A lower bound worked in full for HSP⁻, (3e, 3o)

The model geometry is Cs, with these bond lengths in Å: P–S 2.10; S–H 1.39. Angle: H–S–P 109°. H is the Coulomb Hamiltonian of 3 electrons in the 3 natural orbitals of a ²A″ CASSCF/cc-pVTZ solution, with 15 inner orbitals (12 a′, 3 a″) kept full.

Orbitals (Cs labels; main atomic weights):
1 (a′): σ(S–H); S 3p 48%, H 1s 47%
2 (a″): P 3pπ
3 (a′): σ*(S–H); H 1s 48%, S 3p 38%

With E_pq = Σ_σ a†_pσ a_qσ, and leaving out the constant energy of the nuclei and inner orbitals, H = Σ h_pq E_pq + ½ Σ (pq|rs)(E_pq E_rs − δ_qr E_ps). The integrals below, rounded to whole millihartrees (mEh), define this finite model, whose lower bounds say nothing about the continuum. Those not related to them by permutation symmetry are zero.
h₁₁ = −1125, h₂₂ = −488, h₃₃ = −500, h₁₃ = −38
(11|11) = 555, (22|22) = 375, (33|33) = 584, (11|22) = 205, (11|33) = 550, (22|33) = 207
(12|12) = 2, (13|13) = 147, (23|23) = 2
(11|13) = 66, (12|23) = −2, (13|22) = −26, (13|33) = 85

Enclose its lowest doublet energy E by a trial state and a certificate short enough to check.

Energy bounds are rounded outwards (lower ones down, upper ones up), and floors on eigenvalues and the certificate's constant are rounded down. Gaps come from the printed energies.

The determinant Φ with occupations |210⟩ has E₀ = 2h₁₁ + h₂₂ + (11|11) + 2(11|22) − (12|12) = −1775. These orthogonal functions have its spin:
E₃₁²Φ/2, with coupling to Φ (13|13) = 147, lies −2h₁₁ + 2h₃₃ − (11|11) + (33|33) − 2(11|22) + 2(22|33) + (12|12) − (23|23) = 1283 above it
On Φ and these, H − E₀ has the lower triangle [0; 147, 1283]. The coefficients 1, −0.11 give E ≤ −1775 − 16.8157/1.0121 ≤ −1791.61. Full CI, which is numerically exact, gives E ≤ −1791.642, so the correlation energy E₀ − E is 16.642 mEh.

On 3 electrons, H is a sum over pairs of K = (h + h′)/2 + v, where h and h′ act on the pair's two electrons and v is their repulsion. A doublet has on average 1.5 singlet and 1.5 triplet pairs. Each costs at least K's lowest eigenvalue for its spin (the D condition). The normalized pair 11 has 2×(−1125)/2 + 555 = −570.0, and 12 has (−1125 − 488)/2 + 205 ± 2. Here are K's blocks, as rounded lower triangles, each with a floor on its eigenvalues that was proved by exact elimination.
Singlet 11, 13, 22, 33: [−570.0; 66.5, −115.5; 2.0, −2.8, −113.0; 147.0, 93.3, 2.0, 84.0] ≥ −605.9
Singlet 12, 23: [−599.5; −47.0, −285.0] ≥ −606.4
Triplet 12, 23: [−603.5; 43.0, −289.0] ≥ −609.3
Triplet 13: −409.5
So E ≥ −1.5×606.4 − 1.5×609.3 ≥ −1823.6, a gap of 192% of the correlation energy.

Holes give the Q condition. The full shell has the Fock elements F₁₁ = −1125 + 555 + 2×205 − 2 + 2×550 − 147 = 791, F₂₂ = −488 + 375 + 2×205 − 2 + 2×207 − 2 = 707, F₃₃ = −500 + 584 + 2×550 − 147 + 2×207 − 2 = 1449 and F₁₃ = 63, and the energy tr(h + F) = 834. Its 3 holes have −F for h and the same repulsion, and form 1.5 singlet and 1.5 triplet pairs.
Singlet 11, 13, 22, 33: [−236.0; 48.8, −423.0; 2.0, −2.8, −332.0; 147.0, 75.7, 2.0, −865.0] ≥ −906.1
Singlet 12, 23: [−542.0; −59.5, −869.0] ≥ −879.5
Triplet 12, 23: [−546.0; 55.5, −873.0] ≥ −882.2
Triplet 13: −717.0
So E ≥ 834 − 1.5×906.1 − 1.5×882.2 ≥ −1848.5, a gap of 342%.

Subtracting squares first does better. Let γ_pq = ⟨E_pq⟩ and Γ_pq,rs = Σ_στ ⟨a†_pσ a†_qτ a_sτ a_rσ⟩ = Γ_qp,sr = Γ_rs,pq in a real state, so that ⟨H⟩ = Σ h_pq γ_pq + ½ Σ (pr|qs) Γ_pq,rs. ‖B‖² is ⟨B†B⟩ summed over any spin components, P†_pq = a†_p↑a†_q↓ + a†_q↑a†_p↓ (one term if p = q), and σ_pq = a†_p σ a_q with Pauli's matrices.
s₁ = ‖P†₁₁ + 0.74P†₁₃ + 0.11P†₃₃‖² = 2.1073 − 1.5476γ₁₁ − 0.5597γ₃₃ − 1.6428γ₁₃ + 0.5Γ₁₁,₁₁ + 0.5476Γ₁₃,₁₃ + 0.5476Γ₁₃,₃₁ + 0.00605Γ₃₃,₃₃ + 1.48Γ₁₁,₁₃ + 0.11Γ₁₁,₃₃ + 0.1628Γ₁₃,₃₃
s₂ = ‖σ₁₃ − 0.11σ₃₁ + 0.01σ₂₂‖² = 0.0363γ₁₁ + 0.0003γ₂₂ + 3γ₃₃ − 2.0242Γ₁₃,₁₃ − 1.0121Γ₁₃,₃₁ − 0.0003Γ₂₂,₂₂ + 0.66Γ₁₁,₃₃ − 0.0356Γ₁₂,₂₃ − 0.0178Γ₁₂,₃₂

In ⟨H⟩ − 107.6s₁ − 174.4s₂, these coefficients change:
constant: −2.1073×107.6 ≥ −226.75
γ₁₁: −1125 + 1.5476×107.6 − 0.0363×174.4 ≈ −964.81
γ₂₂: −488 − 0.0003×174.4 ≈ −488.05
γ₃₃: −500 + 0.5597×107.6 − 3×174.4 ≈ −962.98
γ₁₃: −76 + 1.6428×107.6 ≈ 100.77
Γ₁₁,₁₁: 277.5 − 0.5×107.6 = 223.7
Γ₁₃,₁₃: 550 − 0.5476×107.6 + 2.0242×174.4 ≈ 844.1
Γ₁₃,₃₁: 147 − 0.5476×107.6 + 1.0121×174.4 ≈ 264.59
Γ₂₂,₂₂: 187.5 + 0.0003×174.4 ≈ 187.55
Γ₃₃,₃₃: 292 − 0.00605×107.6 ≈ 291.35
Γ₁₁,₁₃: 132 − 1.48×107.6 ≈ −27.25
Γ₁₁,₃₃: 147 − 0.11×107.6 − 0.66×174.4 = 20.06
Γ₁₂,₂₃: −4 + 0.0356×174.4 ≈ 2.21
Γ₁₂,₃₂: −52 + 0.0178×174.4 ≈ −48.9
Γ₁₃,₃₃: 170 − 0.1628×107.6 ≈ 152.48
Sharing each, unrounded, among its equal moments gives new integrals, and a new K.
Singlet 11, 13, 22, 33: [−517.41; 16.36, 144.79; 2.00, −2.83, −112.95; 20.06, 143.45, 2.00, −380.28] ≥ −520.33
Singlet 12, 23: [−519.43; 1.85, −516.51] ≥ −520.33
Triplet 12, 23: [−523.43; 0.36, −520.51] ≥ −523.48
Triplet 13: at least −384.39
So E ≥ −226.75 − 1.5×520.33 − 1.5×523.48 ≥ −1792.47, a gap of 5.0%, and with the short trial state −1792.47 ≤ E ≤ −1791.61.

What each square buys, with the weights optimized afresh each time:
square | E ≥ with those up to it | E ≥ with all but it
s₁ | −1812.9 | −1823.5
s₂ | −1792.5 | −1812.9

A semidefinite program over all squares of aa, a†a† and a†a (DQG) certifies −1791.646 (a gap of 0.024%, in 0.03 s). Adding T1 and T2′, the sums of two squares of cubic operators whose three-electron terms cancel, gives −1791.643 (exact but for rounding).